Order of two Bloch levels at Γ in a rhombohedral lattice with space group R3̄c

A particle in the infinite continuum has H = −∇² + V, with

V = −0.4 C₁ + 0.2 C₂
C₁ = cos(2x − y) + cos(x − 2y) + cos(x + y)
C₂ = cos(3x − 2y − z) − cos(3x − y + z) − cos(2x − 3y − z) + cos(2x + y + z) + cos(x − 3y + z) − cos(x + 2y − z)

The coordinates are the phases bᵢ·r of the conventional cell's reciprocal basis, so ∇² = ∂x² + ∂x∂y + ∂y² + 0.75∂z², with energies in units of ħ²b₁²/2m. Reciprocal vectors G = (h, j, l) have integer entries with j + l − h divisible by 3, and |G|² = h² + hj + j² + 0.75l².

At Bloch vector k = (0, 0, 0), sector A is even under (x, y, z) → (−x, −x + y, −z + π), and odd under (−x + y, y, z + π). Sector B is odd under (−x + y, y, z + π) and (−x, −x + y, −z + π). Bound their lowest levels, E_A and E_B, and Δ = E_B − E_A.

Bounds are rounded outwards (lower ones down, upper ones up), and each term in a sum's upper bound is rounded up. Percentages, and bounds on Δ for this V, come from the printed numbers.

Term by term V ≥ −(0.4×3 + 0.2×6) = −2.4, and subdividing the cell proves V ≥ v = −1.21.

Sector A has symmetrized waves of kinetic energy 1.75, 3, 4.75, …, of which seven are needed.

function | kinetic energy t | mean square
f₁ = sin(x + z) − sin(y − z) − sin(x − y − z) | 1.75 | 3/2
f₂ = sin(2x − y) − sin(x − 2y) − sin(x + y) | 3 | 3/2
f₃ = sin(2x − z) − sin(2y + z) − sin(2x − 2y + z) | 4.75 | 3/2
f₄ = sin(3x − 2y − z) − sin(3x − y + z) + sin(2x − 3y − z) − sin(2x + y + z) − sin(x − 3y + z) + sin(x + 2y − z) | 7.75 | 3
f₅ = sin(3x − 2y + 2z) + sin(3x − y − 2z) − sin(2x − 3y + 2z) − sin(2x + y − 2z) − sin(x − 3y − 2z) − sin(x + 2y + 2z) | 10 | 3
f₆ = sin(4x − 2y) − sin(2x − 4y) − sin(2x + 2y) | 12 | 3/2
f₇ = sin(4x − 3y − 2z) + sin(4x − y + 2z) − sin(3x − 4y − 2z) − sin(3x + y + 2z) − sin(x − 4y + 2z) − sin(x + 3y − 2z) | 16 | 3

C₁f₁ = f₁ − f₃ − (1/2) f₄
C₂f₁ = f₂ − (1/2) f₅ + f₆ − (1/2) f₇
Vf₁ = −0.4 f₁ + 0.2 f₂ + 0.4 f₃ + 0.2 f₄ − 0.1 f₅ + 0.2 f₆ − 0.1 f₇

So f₁ has energy θ = 1.75 − 0.4 = 1.35, and squared couplings (after normalization) w₂ = 0.2² = 0.04, w₃ = 0.4² = 0.16, w₄ = 0.2²×2 = 0.08, w₅ = 0.1²×2 = 0.02, w₆ = 0.2² = 0.04 and w₇ = 0.1²×2 = 0.02. Orthogonal to f₁, H ≥ t + v ≥ 3 − 1.21 = 1.79. By the Schur complement, any E below 1.79 with Σ w/(t + v − E) ≤ θ − E is a lower bound. At E = 1.18 the sum is 0.04/0.61 + 0.16/2.36 + 0.08/5.36 + 0.02/7.61 + 0.04/9.61 + 0.02/13.61 ≤ 0.066 + 0.068 + 0.015 + 0.003 + 0.005 + 0.002 = 0.159, and θ − E = 0.17, so E_A ≥ 1.18. Temple's inequality, with variance Σw = 0.36 and the second level at least 1.79, gives 1.35 − 0.36/0.44 ≥ 0.53. V averages 0 in f₃, so f₁ + u f₃ has energy (1.35 + 0.8 u + 4.75 u²)/(1 + u²), and u = −0.12 gives E_A ≤ 1.31.

Sector B starts at t = 1.75, 4.75, 6.75, …, of which five are needed.

function | t | mean square
g₁ = cos(x + z) + cos(y − z) + cos(x − y − z) | 1.75 | 3/2
g₂ = cos(2x − z) + cos(2y + z) + cos(2x − 2y + z) | 4.75 | 3/2
g₃ = cos(3x − 2y − z) + cos(3x − y + z) + cos(2x − 3y − z) + cos(2x + y + z) + cos(x − 3y + z) + cos(x + 2y − z) | 7.75 | 3
g₄ = cos(3x − 2y + 2z) − cos(3x − y − 2z) − cos(2x − 3y + 2z) + cos(2x + y − 2z) + cos(x − 3y − 2z) − cos(x + 2y + 2z) | 10 | 3
g₅ = cos(4x − 3y − 2z) − cos(4x − y + 2z) − cos(3x − 4y − 2z) + cos(3x + y + 2z) + cos(x − 4y + 2z) − cos(x + 3y − 2z) | 16 | 3

C₁g₁ = g₁ + g₂ + (1/2) g₃
C₂g₁ = −(1/2) g₄ + (1/2) g₅
Vg₁ = −0.4 g₁ − 0.4 g₂ − 0.2 g₃ − 0.1 g₄ + 0.1 g₅

Here θ = 1.75 − 0.4 = 1.35, and w₂ = 0.4² = 0.16, w₃ = 0.2²×2 = 0.08, w₄ = 0.1²×2 = 0.02 and w₅ = 0.1²×2 = 0.02. E must stay below 4.75 − 1.21 = 3.54. At E = 1.26 the sum is 0.16/2.28 + 0.08/5.28 + 0.02/7.53 + 0.02/13.53 ≤ 0.0702 + 0.0152 + 0.0027 + 0.0015 = 0.0896, and θ − E = 0.09, so E_B ≥ 1.26. Temple's inequality, with variance Σw = 0.28, gives 1.35 − 0.28/2.19 ≥ 1.222. V averages 0 in g₂, so g₁ + u g₂ has energy (1.35 − 0.8 u + 4.75 u²)/(1 + u²), and u = 0.12 gives E_B ≤ 1.304.

So far −0.05 ≤ Δ ≤ 0.124, which leaves the order open. Now let P project on a sector's n functions of least kinetic energy, listed above or not. Ritz's upper bound ignores the rest. Schur's lower bound keeps the couplings to them, but lowers V to −1.21 among them. Aronszajn's lowers W = V + 1.21 ≥ 0 to WP(PWP)⁻¹PW, and also bounds the second level, which Temple's inequality needs.

sector | n | Ritz (upper) | Schur | Aronszajn | Temple | (upper − best lower)/splitting | time
A | 1 | 1.35 | 1.19 | 1.21 | 0.67 | 803% | 4 ms
A | 3 | 1.289 | 1.263 | 1.264 | 1.204 | 143% | 4 ms
A | 7 | 1.2727 | 1.2665 | 1.2666 | 1.2422 | 35% | 4 ms
A | 17 | 1.267262 | 1.267208 | 1.267208 | 1.266751 | 0.31% | 5 ms
A | 38 | 1.26721114 | 1.26721104 | 1.26721104 | 1.26720932 | 0.00057% | 7 ms
B | 1 | 1.350 | 1.260 | 1.269 | 1.235 | 464% | 4 ms
B | 3 | 1.304 | 1.280 | 1.282 | 1.264 | 126% | 4 ms
B | 7 | 1.2858 | 1.2845 | 1.2845 | 1.2809 | 7.5% | 4 ms
B | 16 | 1.284673 | 1.284648 | 1.284648 | 1.284528 | 0.14% | 6 ms
B | 37 | 1.28464946 | 1.28464939 | 1.28464939 | 1.28464874 | 0.00040% | 8 ms

Hence 0.01743825 ≤ Δ ≤ 0.01743842, and A is lower. Among all the levels at this k (uncertified), E_A is band 2 and E_B is band 3.

First-order perturbation theory gives Δ = 0, missing the splitting. Second order gives 1.35 − 0.04/1.25 − 0.16/3 − 0.08/6 − 0.02/8.25 − 0.04/10.25 − 0.02/14.25 ≈ 1.24360 for A, which is provably too low, by about 135% of |Δ|. For B it gives 1.35 − 0.16/3 − 0.08/6 − 0.02/8.25 − 0.02/14.25 ≈ 1.27951, which is provably too low, by about 29% of |Δ|.

With λV in place of V, the two unrounded second-order sums predict Δ ≈ 0.0359 λ².

λ | predicted | certified Δ
−1 | 0.0359 | [0.0924, 0.0925]
0.25 | 0.00224 | [0.00183, 0.00184]
0.5 | 0.00898 | [0.00608, 0.00609]
1 | 0.0359 | [0.0174, 0.0175]
2 | 0.144 | [0.0404, 0.0405]
4 | 0.574 | [0.0736, 0.0737]